A spin-8 Bose gas with collision energies 9, 9, 2, 8, 0, 1, 2, 3, 3: bounds for all particle numbers

N bosons of spin f = 8 share one spatial mode, so each has 17 states. With n_F the number of pairs of total spin F = 0, 2, 4, 6, 8, 10, 12, 14, 16,
H = 9 n₀ + 9 n₂ + 2 n₄ + 8 n₆ + n₁₀ + 2 n₁₂ + 3 n₁₄ + 3 n₁₆.
Bound the ground-state energy E_N for every N, and the energy per pair e = lim 2E_N/N².

Bounds are rounded outwards (lower ones down, upper ones up), and the certificate's constant and x_F terms down. Gaps and percentages come from the printed numbers, and pair fractions are rounded to sum to 1.

The energy per pair is linear in the fractions x_F of pairs with each F, and any condensate bounds it from above. In one Zeeman state the x_F are squared Clebsch–Gordan coefficients, and the energies are about 3 for |8⟩, 3 for |7⟩, 2.651 for |6⟩, 2.265 for |5⟩, 1.887 for |4⟩, 3.214 for |3⟩, 2.745 for |2⟩, 3.436 for |1⟩ and 3.567 for |0⟩. The lowest has x = (0, 0, 0, 0, 99/437, 572/3933, 286/2001, 364/2139, 2548/8091) and the energy 215176/114057. Among all superpositions of two Zeeman states, the following have the two lowest interior minima. The state √p |8⟩ + √(1 − p) |−2⟩ has at most 3 p² + 2.7446 (1 − p)² + 2.2289 p(1 − p), which is at most 1.989 at p = 0.464. The state √p |5⟩ + √(1 − p) |2⟩ has at most 2.2655 p² + 2.7446 (1 − p)² + 3.2930 p(1 − p), which is at most 2.043 at p = 16/25. A search over all 17 amplitudes finds nothing below the best of these, so e ≤ 1.887, with x ≈ (0, 0, 0, 0, 0.227, 0.145, 0.143, 0.170, 0.315).

For k = 1, …, 16, the rank-k multipole's square, N + 2 Σ R_k(F) n_F with the 6j symbol R_k(F) = 17{8 8 F; 8 8 k}, isn't negative. So G_k = Σ R_k(F) x_F ≥ −1/(N − 1), which tends to 0. Minimizing over the x_F under such conditions bounds e from below. Start from e ≥ 0 at x₈ = 1, and each time impose the violated one that gains most. Only the closest runners-up are named, and bounds come from the unrounded minima.
1. G₁ = (−72 x₀ − 69 x₂ − 62 x₄ − 51 x₆ − 36 x₈ − 17 x₁₀ + 6 x₁₂ + 33 x₁₄ + 64 x₁₆)/72 is −0.5 there. Imposing G₁ ≥ 0 gives e ≥ 1.080, at x₈ = 16/25 and x₁₆ = 9/25. In its place, G₈ (which was −0.22) would give 0.795, G₅ (which was −0.14) would give 0.651 and G₄ (which was −0.28) would give 0.566.
2. G₈ = (56810 x₀ − 7475 x₂ − 15755 x₄ + 20065 x₆ − 12219 x₈ + 3133 x₁₀ − 455 x₁₂ + 16393 x₁₄ + 676 x₁₆)/56810 is −0.133 there. Imposing G₈ ≥ 0 gives e ≥ 1.332, at x₈ ≈ 0.1643, x₁₀ ≈ 0.5873 and x₁₆ ≈ 0.2484. In its place, G₁₁ (which was −0.20) would give 1.251, G₇ (which was −0.088) would give 1.166 and G₅ (which was −0.027) would give 1.166.
3. G₂ = (2280 x₀ + 1999 x₂ + 1390 x₄ + 565 x₆ − 300 x₈ − 965 x₁₀ − 1126 x₁₂ − 415 x₁₄ + 1600 x₁₆)/2280 is −0.096 there. Imposing G₂ ≥ 0 gives e ≥ 1.515, at x₀ ≈ 0.024, x₈ ≈ 0.243, x₁₀ ≈ 0.450 and x₁₆ ≈ 0.283. In its place, G₅ (which was −0.18) would give 1.479.
4. G₅ = (−65208 x₀ − 28457 x₂ + 18326 x₄ + 24409 x₆ − 8844 x₈ − 21593 x₁₀ + 14586 x₁₂ + 5577 x₁₄ + 10816 x₁₆)/65208 is −0.159 there. Imposing G₅ ≥ 0 gives e ≥ 1.593, at x₄ ≈ 0.019, x₈ ≈ 0.462, x₁₄ ≈ 0.356 and x₁₆ ≈ 0.163. In its place, G₉ (which was −0.089) would give 1.531.
5. G₁₁ = (−78660 x₀ + 38985 x₂ − 29325 x₄ + 25845 x₆ − 25074 x₈ + 19861 x₁₀ + 17561 x₁₂ + 1721 x₁₄ + 16 x₁₆)/78660 is −0.147 there. Imposing G₁₁ ≥ 0 gives e ≥ 1.759, at x₈ ≈ 0.249, x₁₀ ≈ 0.176, x₁₂ ≈ 0.141, x₁₄ ≈ 0.144 and x₁₆ ≈ 0.290. In its place, G₄ (which was −0.18) would give 1.713.
All 16 now hold. As Σ x_F = 1,
9 x₀ + 9 x₂ + 2 x₄ + 8 x₆ + x₁₀ + 2 x₁₂ + 3 x₁₄ + 3 x₁₆ ≥ 1.7596 + 4.171 G₈ + 1.109 G₂ + 2.481 G₅ + 1.193 G₁₁ + 5.6344 x₀ + 7.3083 x₂ + 0.4685 x₄ + 3.1717 x₆,
so for every N, 1.7596 N(N − 1) − 8.954 N ≤ 2E_N ≤ (215176/114057) N(N − 1). This certificate is rounded.

Unrounded, the best condensate has, for k ≤ 8, G₁ ≈ 0.22, G₂ ≈ 0.028, G₃ ≈ 0.20, G₄ ≈ 0.065, G₅ ≈ 0.020, G₆ ≈ 0.12, G₇ ≈ 0.043, G₈ ≈ 0.011. With its energy rounded up to 1.887, the excess of 0.1274 over 1.7596 comes from the certificate's terms (multiplier times value in the unrounded state), led by 2.481·0.0199 for G₅ (39%), 4.171·0.0110 for G₈ (36%) and 1.109·0.0281 for G₂ (24%). The other 1% is rounding and smaller terms.

Any q of the bosons have at least the q-particle ground energy, so that energy per pair also bounds e. It can be taken for the plain H, or after subtracting the best multiples of the G_k.
q | levels | e ≥, plain | e ≥, with G_k | gap | time
2 | 9 | 0.000 | 1.759 | 14% | 2 ms
3 | 41 | 0.000 | 1.759 | 14% | 0.2 s
4 | 177 | 1.022 | 1.759 | 14% | 1 s
Gaps are shares of 433/153 − 1.887, the gain over the mean pair energy. So 1.759 ≤ e ≤ 1.887. With the energy capped at that upper bound, the linear program proves that the optimal condensate has x₀ ≤ 0.020 and a spin per boson, √(72 G₁), of at most 4.34.

At finite N, the bounds on E_N are:
N | ≥ (same certificate) | ≥ (linear program at this N) | ≤ (diagonalization) | ≤ (condensate)
4 | −7.4 | 2.1 | 6.2 | 11.4
5 | −4.8 | 5.4 | 12.7 | 18.9
6 | −0.5 | 10.3 | 19.5 | 28.3
8 | 13.4 | 23.8 | 44.6 | 52.9